The magnetization curve of the spin-1 XX J₁–J₂ chain with single-ion anisotropy

Each site n ∈ ℤ has a spin Sₙ of length 1 (ħ = 1), and

H = H₀ − h Sᶻ_total, with H₀ = Σₙ [SˣₙSˣₙ₊₁ + SʸₙSʸₙ₊₁ + 1.5 (SˣₙSˣₙ₊₂ + SʸₙSʸₙ₊₂) − 0.5 (Sᶻₙ)²].

Bound M, the ground state's Sᶻ per site, for h ≥ 0.

Bounds on energies, M and h are rounded outwards (lower ones down, upper ones up). Widths come from the printed bounds.

Let e(h) be the ground-state energy per site. At h = 1.75, the translates of

K = 0.5 (Sˣ₁Sˣ₂ + Sʸ₁Sʸ₂) + 0.5 (Sˣ₂Sˣ₃ + Sʸ₂Sʸ₃) + 1.5 (Sˣ₁Sˣ₃ + Sʸ₁Sʸ₃) − 0.2 (Sᶻ₁)² − 0.1 (Sᶻ₂)² − 0.2 (Sᶻ₃)² − 0.85 Sᶻ₁ − 0.05 Sᶻ₂ − 0.85 Sᶻ₃

add up to H. The lowest sectors of K begin at −2.383 for total Sᶻ = −1 (6 states), −2.7152 for 0 (7), −2.668 for 1 (6) and −2.7 for 2 (3). The lowest is a root of 50λ³ + 200λ² + 177λ + 7. So e(1.75) ≥ −2.716.

Below, L ≤ e comes in the same way from clusters of up to seven spins, with optimized weights. These are separate certificates, which are not printed, and L(1.75) = −2.511 improves on the bound from K. A matrix-product state with ⟨H₀⟩ ≤ ε and magnetization m (both rounded safely) gives e ≤ U = ε − hm, rounded up. Reversing all spins shows that M ≥ 0 for h > 0. A ground state at h is a trial state at h′, so (h′ − h)M ≤ U(h) − L(h′), and the best h′ on each side gives the last column. A cluster certificate proves M = 1 for h > 2.667.

h | ε | m | U | L | proved M
0 | −1.97 | 0 | −1.97 | −2.049 | within ±0.22
0.25 | −1.9536 | 0.072 | −1.9716 | −2.056 | 0 to 0.30
0.5 | −1.9245 | 0.1498 | −1.9994 | −2.086 | 0 to 0.38
0.75 | −1.8669 | 0.2499 | −2.0543 | −2.131 | 0.007 to 0.45
1 | −1.8669 | 0.25 | −2.1169 | −2.193 | 0.08 to 0.53
1.25 | −1.7034 | 0.4 | −2.2034 | −2.277 | 0.15 to 0.61
1.5 | −1.5743 | 0.5 | −2.3243 | −2.389 | 0.26 to 0.67
1.75 | −1.4373 | 0.5835 | −2.4584 | −2.511 | 0.36 to 0.75
2 | −1.2834 | 0.6666 | −2.6166 | −2.655 | 0.45 to 0.82
2.25 | −1.0334 | 0.7849 | −2.7994 | −2.833 | 0.57 to 0.90
2.5 | −0.7647 | 0.898 | −3.0097 | −3.024 | 0.70 to 0.97
2.75 | −0.5 | 1 | −3.25 | −3.25 | 1

The trial states stay at m ≈ 1/4 (1/4 of saturation) from h = 0.75 to 1, but with U − L up to 0.0767 there, M is held only loosely. The trial state at h = 1 has, averaged over n, ⟨SˣₙSˣₙ₊₁ + SʸₙSʸₙ₊₁⟩ = −0.133, ⟨SˣₙSˣₙ₊₂ + SʸₙSʸₙ₊₂⟩ = −0.972 and ⟨(Sᶻₙ)²⟩ = 0.550.

At h = 1, the rows 0.25 and 1.75 give (−2.056 + 2.1169)/0.75 ≤ M ≤ (−2.1169 + 2.511)/0.75. That interval depends on the cluster as follows. The row S₁S₂S₃ beats the −2.716 of K on the same cluster, because K has simple weights in place of the optimal ones.

cluster | L(0.25) | L(1.75) | M(1) | width, as a part of saturation | time
S₁S₂S₃ | −2.391 | −2.684 | 0 to 0.76 | 76% | 0.04 s
S₁…S₄ | −2.39 | −2.671 | 0 to 0.74 | 74% | 0.06 s
S₁…S₅ | −2.102 | −2.542 | 0.01 to 0.57 | 56% | 0.2 s
S₁…S₆ | −2.095 | −2.534 | 0.02 to 0.56 | 54% | 0.6 s
up to 7 spins | −2.056 | −2.511 | 0.08 to 0.53 | 45% | 3 s

The rounded table can't prove an exactly flat plateau, but it limits how wide one can be. A state of magnetization M has ⟨H₀⟩ ≥ L + hM for every row of the first table. To be a ground state it must lie at or below every trial energy, which is possible only between the fields listed here for chosen values of M.

M | ⟨H₀⟩ ≥ | lowest h | highest h
0 | −2.049 | 0 | (−1.8669 + 2.049)/0.25 ≤ 0.73
1/4 | −1.943 | (−1.943 + 1.97)/0.25 ≥ 0.10 | (−1.5743 + 1.943)/(0.5 − 0.25) ≤ 1.48
1/2 | −1.636 | (−1.636 + 1.8669)/(0.5 − 0.25) ≥ 0.92 | (−1.0334 + 1.636)/(0.7849 − 0.5) ≤ 2.12